The ground-state spin of spins 1/2 on an 11-site fragment of the face-centred cubic lattice

All 11 sites have spin s = 1/2. H = Σ J Sᵢ·Sⱼ over 20 bonds:
J = 4 on 1–2, 1–3, 4–9, 5–10, 7–9, 8–10, 9–11, 10–11
J = 2 on 2–4, 2–7, 3–5, 3–8, 4–6, 5–6, 6–7, 6–8, 6–9, 6–10
J = 1 on 2–6, 3–6
Without diagonalizing, which total spin from 1/2 to 11/2 has the least energy E(S)? M is the total Sᶻ.

Bounds are rounded outwards (lower ones down, upper ones up). Differences and the percentage come from the printed bounds.

Lieb–Mattis fails on the loop 2–4–6–2, with its 3 antiferromagnetic bonds. A best collinear state turns 2, 3, 6, 9, 10 down and frustrates 2–6, 3–6, 6–9, 6–10, for an energy −13.5 + 2×1.5 = −10.5 and |M| = 1/2.

S(A) sums the spins on the sites A, and a ⊗ b → c gives the sizes of two spins and of their sum. In a coupled state Sᵢ acts as gᵢS(A) (projection theorem), with g = 1 at first. Joining A to B adds the energy K times the product S(A)·S(B), where K = Σ J gᵢgⱼ over the bonds between them:
  Align S(2,3) to 1: g = 1/2.
  Align S(4,7) to 1: g = 1/2.
  Align S(5,8,11) to 3/2: g = 1/3.
  Align S(6,9) to 1: g = 1/2, inner bonds 2×0.25 = 0.5.
  S(5,8,11) with S₁₀, 3/2 ⊗ 1/2 → 1: product (2 − 3.75 − 0.75)/2 = −1.25, K = 3×4×(1/3) = 4, energy −5; g scales by (3.75 − 1.25)/2 = 5/4 and −1/4.
  S(4,7) with S(5,8,10,11), 1 ⊗ 1 → 2: product (6 − 2 − 2)/2 = 1, K = 0, energy 0; g scales by 1/2 and 1/2.
  S₁ with S(2,3), 1/2 ⊗ 1 → 1/2: product (0.75 − 0.75 − 2)/2 = −1, K = 2×4×(1/2) = 4, energy −4; g scales by (0.75 − 1)/0.75 = −1/3 and 4/3.
  S(4,5,7,8,10,11) with S(6,9), 2 ⊗ 1 → 1: product (2 − 6 − 2)/2 = −3, K = 2×2×(1/4)×(1/2) + 2×4×(1/4)×(1/2) + 2×2×(5/24)×(1/2) + 2×(−1/8)×(1/2) + 4×(5/24)×(1/2) = 53/24, energy −6.625; g scales by (6 − 3)/2 = 3/2 and −1/2.
  S(1,2,3) with S(4…11), 1/2 ⊗ 1 → 1/2: product (0.75 − 0.75 − 2)/2 = −1, K = 2×2×(3/8)×(2/3) + 2×1×(−1/4)×(2/3) + 2×2×(5/16)×(2/3) = 1.5, energy −1.5.
So min E ≤ 0.5 − 5 − 4 − 6.625 − 1.5 = −16.625, with S = 1/2. A matrix-product state certifies E(1/2) ≤ −17.634. Any sector with a lower bound above that is out.

Split H − 8M into solvable pieces, whose minima add up to a lower bound. M′ is a piece's own M:
  4 S₁·S₂ − 4M′ is least at 1/2 ⊗ 1/2 → 0: 4×(−3/4) − 4×0 = −3; likewise S₁·S₃
  (1/2) S₂·S₄ − (1/2)M′ is least at 1/2 ⊗ 1/2 → 0: (1/2)×(−3/4) − (1/2)×0 = −3/8; likewise S₂·S₇, S₃·S₅ and S₃·S₈
  S₂·S(4,7) − (3/2)M′ is least at 1/2 ⊗ 1 → 1/2: −1 − (3/2)×(1/2) = −7/4; likewise S₃·S(5,8)
  (1/7) S₆·S(4,7) − (3/14)M′ is least at 1/2 ⊗ 1 → 1/2: (1/7)×(−1) − (3/14)×(1/2) = −1/4; likewise S₆·S(5,8)
  (8/7) S₉·S(4,7) − (12/7)M′ is least at 1/2 ⊗ 1 → 1/2: (8/7)×(−1) − (12/7)×(1/2) = −2; likewise S₁₀·S(5,8)
  (4/3) S₉·S(4,11) − 2M′ is least at 1/2 ⊗ 1 → 1/2: (4/3)×(−1) − 2×(1/2) = −7/3; likewise S₉·S(7,11), S₁₀·S(5,11) and S₁₀·S(8,11)
  (1/6) S₉·S(4,7,11) is least at 1/2 ⊗ 3/2 → 1: (1/6)×(−5/4) = −5/24; likewise S₁₀·S(5,8,11)
  (7/6) S₁₁·S(9,10) is least at 1/2 ⊗ 1 → 1/2: (7/6)×(−1) = −7/6
  (1/4) S(2,4,6)² − (3/4)M′ is least at spin 1/2: (1/4)×(3/4) − (3/4)×(1/2) = −3/16; likewise S(2,6,7)², S(3,5,6)² and S(3,6,8)²
  (1/2) S(4,6,9)² − (27/28)M′ is least at spin 1/2: (1/2)×(3/4) − (27/28)×(1/2) = −3/28; likewise S(5,6,10)², S(6,7,9)² and S(6,8,10)²
  (5/14) S(4,7)·S(6,9) − (5/14)M′ is least at 1 ⊗ 1 → 0: (5/14)×(−2) − (5/14)×0 = −5/7; likewise S(5,8)·S(6,10)
Bonds in several pieces get their full J: 1 + 2×1/2 = 2 on 2–4; 2×1/2 = 1 on 2–6; 1 + 1/2 + 5/14 + 1/7 = 2 on 4–6; 4/3 + 8/7 + 1 + 5/14 + 1/6 = 4 on 4–9; 2×1 = 2 on 6–9; 2×4/3 + 7/6 + 1/6 = 4 on 9–11 (and bonds equivalent by symmetry). The pieces' fields total 2×4 = 8 on 1; 4 + 3/2 + 2×3/4 + 2×1/2 = 8 on 2, 3; 2 + 12/7 + 3/2 + 27/28 + 3/4 + 1/2 + 5/14 + 3/14 = 8 on 4, 5, 7, 8; 4×27/28 + 4×3/4 + 2×5/14 + 2×3/14 = 8 on 6; 2×2 + 12/7 + 2×27/28 + 5/14 = 8 on 9, 10; 4×2 = 8 on 11. Subtract the squares' s(s+1) terms, 27/4. The sum is −2×3 − 4×3/8 − 2×7/4 − 2×1/4 − 2×2 − 4×7/3 − 2×5/24 − 7/6 − 4×3/16 − 4×3/28 − 2×5/7 − 27/4 = −3005/84, so at M = S, E(S) ≥ −3005/84 + 8S. That reaches −17.634 at S ≈ 2.27, and excludes S ≥ 5/2.

A moment bound minimizes ⟨H⟩ requiring only ⟨O†O⟩ ≥ 0 for spin polynomials O of a given degree (at degree 3, scalars and vectors on connected sites), and that S² acts as S(S+1) in the moments used. Optimality adds two facts about a sector's lowest state: ⟨[H, Sᵢ·Sⱼ×Sₖ]⟩ = 0, and ⟨[O, [H, O]]⟩ ≥ 0 for O = Σ c Sᵢ·Sⱼ. Certified bounds on E(S) (costs are for S = 1/2), with a dash where one wasn't run:
S | multiplets | degree 1 (22 moments, <0.1 s) ≥ | degree 2 (278, 0.2 s) ≥ | + optimality (278, 0.4 s) ≥ | + degree 3 (919, 2 s) ≥ | trial ≤
1/2 | 132 | −31.501 | −17.724 | −17.689 | −17.639 | −17.634
3/2 | 165 | −30.355 | −15.865 | −15.777 | −15.638 | −15.606
5/2 | 110 | −27.082 | −12.115 | – | – | –
The spins not listed are already excluded.

Degree 1 removes none; degree 2 removes S = 3/2. E(1/2) is enclosed to 0.005 (0.028% of 17.634). So the ground state has S = 1/2, as the collinear state suggests. The lowest level of another spin lies between −15.638 + 17.634 = 1.996 and −15.606 + 17.639 = 2.033 higher. In H − hM, no higher spin crosses before h = 1.996.

Uncertified, symmetrized ⟨Sᵢ·Sⱼ⟩ at S = 1/2 in the last relaxation (trial state in brackets), for one bond of each symmetry class: −0.47 (−0.47) on 1–2, −0.32 (−0.31) on 2–4, 0.18 (0.18) on 2–6, −0.35 (−0.35) on 4–6, −0.41 (−0.41) on 4–9, 0.19 (0.19) on 6–9, −0.39 (−0.39) on 9–11.